LiHe⁴⁺ at a bond length of 0.6: a short moment bootstrap, with its complete proof

An electron moves around two fixed nuclei on the z axis: A, of charge 3, at z = −0.3, and B, of charge 2, at z = 0.3. Its distances are a from A and b from B. E is the ground-state energy. In atomic units, without the constant Coulomb energy between A and B,
  H = −∇²/2 + V, with V = −3/a − 2/b.
A large variational calculation gives a computed E, which guides the searches but is not used in the proofs. The task is to bound E from both sides without a basis set, by a proof that can be checked by hand.

Use the prolate spheroidal coordinates λ = 5(a + b)/3 and μ = 5(a − b)/3, and let p = λ² − μ², so that λ ≥ 1, −1 ≤ μ ≤ 1 and V = 10μ/(3p) − 50λ/(3p). The lowest state is unique and has no nodes, so it is a function of λ and μ. With Δ = ∇²,
  |∇λ|² = 100(λ² − 1)/(9p), |∇μ|² = 100(1 − μ²)/(9p), ∇λ·∇μ = 0, Δλ = 200λ/(9p), Δμ = −200μ/(9p).

Let ψ be the lowest state, ⟨X⟩ the mean of X with weight |ψ|², and g = ∇ ln ψ. For any function f, ⟨f(H − E)⟩ = 0, which after integrating by parts reads
  ⟨f|g|²/2 + f(V − E) − Δf/4⟩ = 0.
For any vector field Y, integrating by parts gives
  ⟨Y·g + div Y/2⟩ = 0,
where div(h∇v) = ∇h·∇v + hΔv. Here Y and ∇f must stay bounded near the charges, have no jumps, and grow at most like a power, so that no boundary term is left. The bootstrap keeps a few of these identities, forgets that they come from a wave function, and allows any probability distribution of the configuration and of g that satisfies them. The bound is the lowest energy of any allowed distribution. An identity that this distribution already satisfies can't improve it alone. One that it violates may not either, if other distributions tie with it. To prove a bound, add the identities with multipliers, so that f and Y become sums. Completing the square in g gives
  ⟨f(V − E) − Δf/4 + div Y/2 − |Y|²/(2f)⟩ ≤ 0, provided that f ≥ 0.
So if the function in these brackets is nowhere negative with E₀ in place of E, then (E − E₀)⟨f⟩ ≥ 0, and E ≥ E₀. “Proved” means that this was verified rigorously for all configurations by Bernstein subdivision. Proved bounds are rounded outwards, the window comes from the printed bounds, and its percentage is rounded up. Limits are for ε → 0⁺, and a vanishing probability can still add to a mean that is large there. The distributions are rounded, so they meet even the kept identities only to within about 3% of their terms.

Each round scans a list of 18 simple identities for single additions, taking each f with its matching Y. It also looks for groups, by adding all the identities up to some degree and, if they gain, dropping the least useful in turn. It sets aside additions that gain too little, are numerically doubtful, or would bring more than 6 new identities or 12 in all. Of the rest it keeps the one with the largest estimate of ln(old gap/new gap)/(n + 1), even if another has a better bound. Here n is the number of identities added, and the gap is to the computed E. Any other additions shown are picked afterwards, and only if their bounds are worse and don't nearly tie. The tests on the distributions also come afterwards, and play no part in the choice.

Start with (1) and (2):
  (1) f = 1: ⟨|g|²⟩/2 + 10⟨μ/p⟩/3 − 50⟨λ/p⟩/3 − E = 0.
  (2) Y = ∇λ: ⟨∇λ·g⟩ + 100⟨λ/p⟩/9 = 0.
With f = 1 and Y = 1.8∇λ, E ≥ −18 is proved.
The allowed distribution with the lowest energy is about this one (computed), which no wave function has:
  probability 1 at λ = 1/ε + 1, μ = 0 (far away, in the midplane), with g = −1.8∇λ
  probability 3.6ε at λ = 1, μ = ε − 1 (at A), with g = −1.8∇λ

Round 1. Some of the candidate identities, tested on this distribution with E = −18:
  (3) Y = ∇μ: ⟨∇μ·g⟩ − 100⟨μ/p⟩/9 = 0.
    Here the left side is 0 + 20.0 ≈ 20.0.
  (4) Y = λ∇μ: ⟨λ∇μ·g⟩ − 100⟨λμ/p⟩/9 = 0.
    Here the left side is 0 + 20.0 ≈ 20.0.
  (5) Y = μ∇μ: ⟨μ∇μ·g⟩ + 50⟨1/p⟩/9 − 50⟨μ²/p⟩/3 = 0.
    Here the left side is 0 + 10.0 − 30.0 ≈ −20.0.
  (6) Y = μ∇λ: ⟨μ∇λ·g⟩ + 100⟨λμ/p⟩/9 = 0.
    Here the left side is 0 − 20.0 ≈ −20.0.
  (7) f = μ: ⟨μ|g|²⟩/2 + 50⟨μ/p⟩/9 − 50⟨λμ/p⟩/3 + 10⟨μ²/p⟩/3 − E⟨μ⟩ = 0.
    Here the left side is 0 − 10.0 + 30.0 + 6.0 + 0 ≈ 26.0.
Adding identities to those kept so far would give (computed):
  (3): E ≥ −12.5
  (4): E ≥ −13.7
  (5): E ≥ −9.2
  (6): no gain (meaning under about 1% of what is left to gain)
  (6) and (7): E ≥ −15.0
Keep (5). With f = 1 and Y = 1.2∇λ − 0.7μ∇μ, E ≥ −9.21 is proved.
The allowed distribution with the lowest energy is about this one (computed), which no wave function has:
  probability 1 at λ = 1.5, μ = −0.67 (0.25 from A), with g = −1.2∇λ − 0.469∇μ

Round 2. Some of the candidate identities, tested on this distribution with E = −9.21:
  (8) f = λ: ⟨λ|g|²⟩/2 − 50⟨λ/p⟩/9 − 50⟨λ²/p⟩/3 + 10⟨λμ/p⟩/3 − E⟨λ⟩ = 0.
    Here the left side is 8.9 − 4.6 − 20.8 − 1.9 + 13.8 ≈ −4.6.
  (9) Y = λ∇λ: ⟨λ∇λ·g⟩ + 50⟨λ²/p⟩/3 − 50⟨1/p⟩/9 = 0.
    Here the left side is −13.9 + 20.8 − 3.1 ≈ 3.8.
  (3) as above.
    Here the left side is −1.59 + 4.13 ≈ 2.54.
  (4) as above.
    Here the left side is −2.39 + 6.20 ≈ 3.81.
  (6) as above.
    Here the left side is 6.20 − 6.20 ≈ 0.00.
Adding identities to those kept so far would give (computed):
  (8) and (9): E ≥ −9.17
  (3): E ≥ −8.41
  (4): E ≥ −8.52
  (6): no gain
Keep (3). With f = 1 and Y = 1.13∇λ + (0.34 − 0.45μ)∇μ, E ≥ −8.42 is proved.
The allowed distribution with the lowest energy is about this one (computed), which no wave function has:
  probability 0.88 at λ = 1.54, μ = −0.6 (0.28 from A), with g = −1.13∇λ − 0.61∇μ
  probability 0.12 at λ = 1.53, μ = 1 (on the axis, 0.16 from B), with g = −1.13∇λ + 0.11∇μ

Round 3. Some of the candidate identities, tested on this distribution with E = −8.42:
  (10) f = λμ: ⟨λμ|g|²⟩/2 + 10⟨λμ²/p⟩/3 − 50⟨λ²μ/p⟩/3 − E⟨λμ⟩ = 0.
    Here the left side is −3.17 + 1.26 + 6.88 − 5.30 ≈ −0.33.
  (11) Y = λμ∇λ: ⟨λμ∇λ·g⟩ + 50⟨λ²μ/p⟩/3 − 50⟨μ/p⟩/9 = 0.
    Here the left side is 4.66 − 6.88 + 0.96 ≈ −1.26.
  (12) Y = λμ∇μ: ⟨λμ∇μ·g⟩ + 50⟨λ/p⟩/9 − 50⟨λμ²/p⟩/3 = 0.
    Here the left side is 1.75 + 4.50 − 6.32 ≈ −0.07.
  (13) f = μ²: ⟨μ²|g|²⟩/2 − 50⟨1/p⟩/9 + 50⟨μ²/p⟩/3 − 50⟨λμ²/p⟩/3 + 10⟨μ³/p⟩/3 − E⟨μ²⟩ = 0.
    Here the left side is 2.59 − 2.93 + 4.12 − 6.32 − 0.02 + 3.68 ≈ 1.12.
  (14) Y = μ²∇λ: ⟨μ²∇λ·g⟩ + 100⟨λμ²/p⟩/9 = 0.
    Here the left side is −4.22 + 4.22 ≈ 0.00.
  (15) Y = μ²∇μ: ⟨μ²∇μ·g⟩ + 100⟨μ/p⟩/9 − 200⟨μ³/p⟩/9 = 0.
    Here the left side is −0.68 − 1.92 + 0.11 ≈ −2.49.
  (6) as above.
    Here the left side is 3.01 − 2.97 ≈ 0.04.
Adding identities to those kept so far would give (computed):
  (10) and (11): no gain
  (12): no gain
  (13) and (14): E ≥ −8.27
  (15): E ≥ −8.22
  (6): no gain
Keep (15). The optimum is near f = 1 and Y = 1.11∇λ + (0.37 − 0.467μ − 0.104μ²)∇μ.
The search goes on, and adds identities in two more rounds. A short proof is then sought for each round in turn, from the last back, and this is the latest round that gives one. The best bound proved along the way, by Bernstein subdivision, is E ≥ −8.066, with f = 1 + 0.009λ² + 0.045μ² and Y = (1.0227 + 0.079λ + 0.04μ²)∇λ + (0.3817 − 0.4195μ − 0.073μ²)∇μ.

No short proof is found for E₀ = −8.24, so settle for E₀ = −8.3. Try larger and larger scales for the multipliers, rounding them to whole numbers one at a time and optimizing the rest again. The shortest proof found has f = 30 and Y = 33∇λ + (11 − 14μ − 3μ²)∇μ. Then
  Δf = 0
  div Y = −200(7 − 33λ + 14μ − 21μ² − 6μ³)/(9p)
  |Y|² = 12100(λ² − 1)/p + 100(1 − μ²)(11 − 14μ − 3μ²)²/(9p)
  U = f(V − E₀) − Δf/4 + div Y/2 = (2241p − 100(7 + 12λ + 5μ − 21μ² − 6μ³))/(9p)
No term of f is negative, so it remains to show that 2fU ≥ |Y|². Multiply by D = 9(λ² − μ²), which is positive:
  2DU = −1400 − 2400λ − 1000μ + 4482λ² − 282μ² + 1200μ³
  D|Y|² = −96800 − 30800μ + 108900λ² + 900μ² + 39200μ³ − 12100μ⁴ − 8400μ⁵ − 900μ⁶
  N = D(2fU − |Y|²) = 54800 − 72000λ + 800μ + 25560λ² − 9360μ² − 3200μ³ + 12100μ⁴ + 8400μ⁵ + 900μ⁶
N/(Df²) is lowest near λ = 1.5, μ = −0.72, so try simple squares, including some that are small there, along with factors that can't be negative in any configuration, and choose among them by linear programming:
  N = 5220(3 − 2λ)² + 800(1 + μ)(1 − 2μ²)² + 740(1 − 2μ²)² + 3400μ⁴(1 + μ) + 4680(λ − 1)² + 1600(1 − μ²)² + 900μ⁴(1 + μ)² + 40μ⁴
In the final forms, every term is a product of squares and of factors that are nonnegative in the allowed ranges, so N ≥ 0 everywhere, and E ≥ −8.3.

For an upper bound, try ψ = P exp(−S), with S = αλ and P a polynomial. With the parameters optimized (computed), a constant polynomial gives −7.720.
For one more term in it, 10 candidates are tried. The best, and a few of those that do clearly worse, would give:
  μ: −7.918
  λ²μ²: −7.755
  μ²: −7.805
  λμ: −7.857
Keep μ.
The other nine are tried for the next term, and are listed in the same way:
  λμ: −7.918
  λ³: −7.918
  λμ²: −8.016
  μ²: −8.032
  λ: −7.918
Keep μ².

Take S = 9λ/8 and P = 10 − 4μ + 3μ². By the variational principle E ≤ ⟨WP² + |∇P|²/2⟩/⟨P²⟩, where ⟨X⟩ is now the mean of X with weight exp(−2S). Here
  W = V + ΔS/2 − |∇S|²/2 = 5(135 − 80λ + 64μ − 135λ²)/(96p)
  P² = 100 − 80μ + 76μ² − 24μ³ + 9μ⁴
  |∇P|²/2 = 200(4 − 12μ + 5μ² + 12μ³ − 9μ⁴)/(9p)
The volume element is proportional to λ² − μ², with μ from −1 to 1 and λ from 1 to ∞. Every integrand is then a polynomial times exp(−kλ), and the integrals Aₙ of λⁿ exp(−kλ) obey Aₙ = A₀ + nAₙ₋₁/k.
With the exact means, ⟨P²⟩ ≈ 123.319 and ⟨WP² + |∇P|²/2⟩ ≈ −990.378, which proves E ≤ −8.031.

Together, −8.3 ≤ E ≤ −8.031, a window of 0.269. The continuum starts at 0, so the state is bound, and the window is at most 3.4% of its binding energy.